Rydberg blockade on a 13-site patch of the square lattice, at detuning Δ = 3

13 atoms sit on a square grid of spacing 1 (dots are empty):
  1  2  3  4  5
  6  7  8  9 10
  . 11 12 13  .
A radius of 2.1 blockades 42 pairs. No such pair may be doubly excited. In units of half the Rabi frequency, H = −Σ σˣᵢ − Δk on the allowed configurations, where k counts excited atoms and Δ = 3. Bound the lowest energy E₀.

Bounds, including those on Hψ/ψ, ⟨k⟩ and the cliques' levels, are rounded outwards (lower ones down, upper ones up). Widths come from the printed bounds.

Keeping the blockade only inside the cliques {1,2,6,7}, {3}, {4,5,9,10}, {8,11,12,13} enlarges the space, which can only lower the energy. Each clique is then a superatom whose drive grows as √size, with lowest level −(3 + √(9 + 4×4))/2 = −4 and −(3 + √(9 + 4×1))/2 > −3.303, so E₀ ≥ −3×4 − 3.303 = −15.303.

Off-diagonal elements are ≤ 0, so E₀ ≥ min Hψ/ψ for any ψ > 0 (Barta). The N(k) configurations with k excitations leave at most F(k) atoms free to be excited. Take ψ = 0.94ᵏ. Then Hψ/ψ (last column) is lowest for an excited set that leaves the most free:
k | N | such a set | its free atoms | F | −k/0.94 − 3k − 0.94F ≥
0 | 1 | {} | {1…13} | 13 | −12.22
1 | 13 | {1} | {4,5,8…13} | 8 | −11.59
2 | 36 | {1,5} | {8,11,12,13} | 4 | −11.89
3 | 20 | {1,4,11} | {} | 0 | −12.2
So this ψ gives E₀ ≥ −12.22. From above, ψ = 1.6ᵏ weights the rows by N×2.56ᵏ ≈ 1, 33.3, 236, 336. The unrounded weights give ⟨k⟩ ≥ 2.495, so E₀ ≤ −(3 + 2/1.6)⟨k⟩ ≤ −10.60.

Now let ψ be any function of k. Barta gives E₀ ≥ −12.01 if every ratio r(k) = ψ(k+1)/ψ(k) has F(k)r(k) ≤ 12.01 − 3k − k/r(k−1). Rounding each down:
  r(0) = 12.01/13 → 0.923
  r(1) = (12.01 − 3 − 1/0.923)/8 → 0.99
  r(2) = (12.01 − 6 − 2/0.99)/4 → 0.997
and finally 12.01 − 9 − 3/0.997 ≈ 0.00097 ≥ 0. This is a tridiagonal eigenproblem with squared off-diagonals (k+1)F(k) = 13, 16, 12. Rayleigh's upper bound replaces F(k) by its mean (k+1)N(k+1)/N(k), giving 13, 2²×36/13 ≈ 11.1, 3²×20/36 ≈ 5.00.

Barta's and Rayleigh's bounds, each optimized separately, with parameters counted after symmetry and widths relative to the 2.1033 that driving provably gains below −9:
  ψ(k), from the two tridiagonal eigenvalues (3 parameters): [−12.0081, −10.6833], 63%
  a factor per excited atom (8 parameters): [−12.1487, −11.0002], 55%
  × a function of k (10 parameters): [−11.8113, −11.0100], 38%
  × a factor per free atom (18 parameters): [−11.2643, −11.0972], 7.9%
  × pair factors at distance 2 in the blockade graph (31 parameters): [−11.1777, −11.1010], 3.6%
  eigenvector (all 70 configurations): [−11.1034, −11.1033]

Eigenvectors also give E₀ ≥ −10.488 at Δ = 2.75 and −11.7326 at 3.25. By concavity in Δ, the ground state's ⟨k⟩ lies between 4(11.1033 − 10.488) = 2.4612 and 4(11.7326 − 11.1033) = 2.5172. So a measurement finds one of the 20 maximum independent sets with probability ≥ ⟨k⟩ − 2 ≥ 0.4612 (numerically 0.58).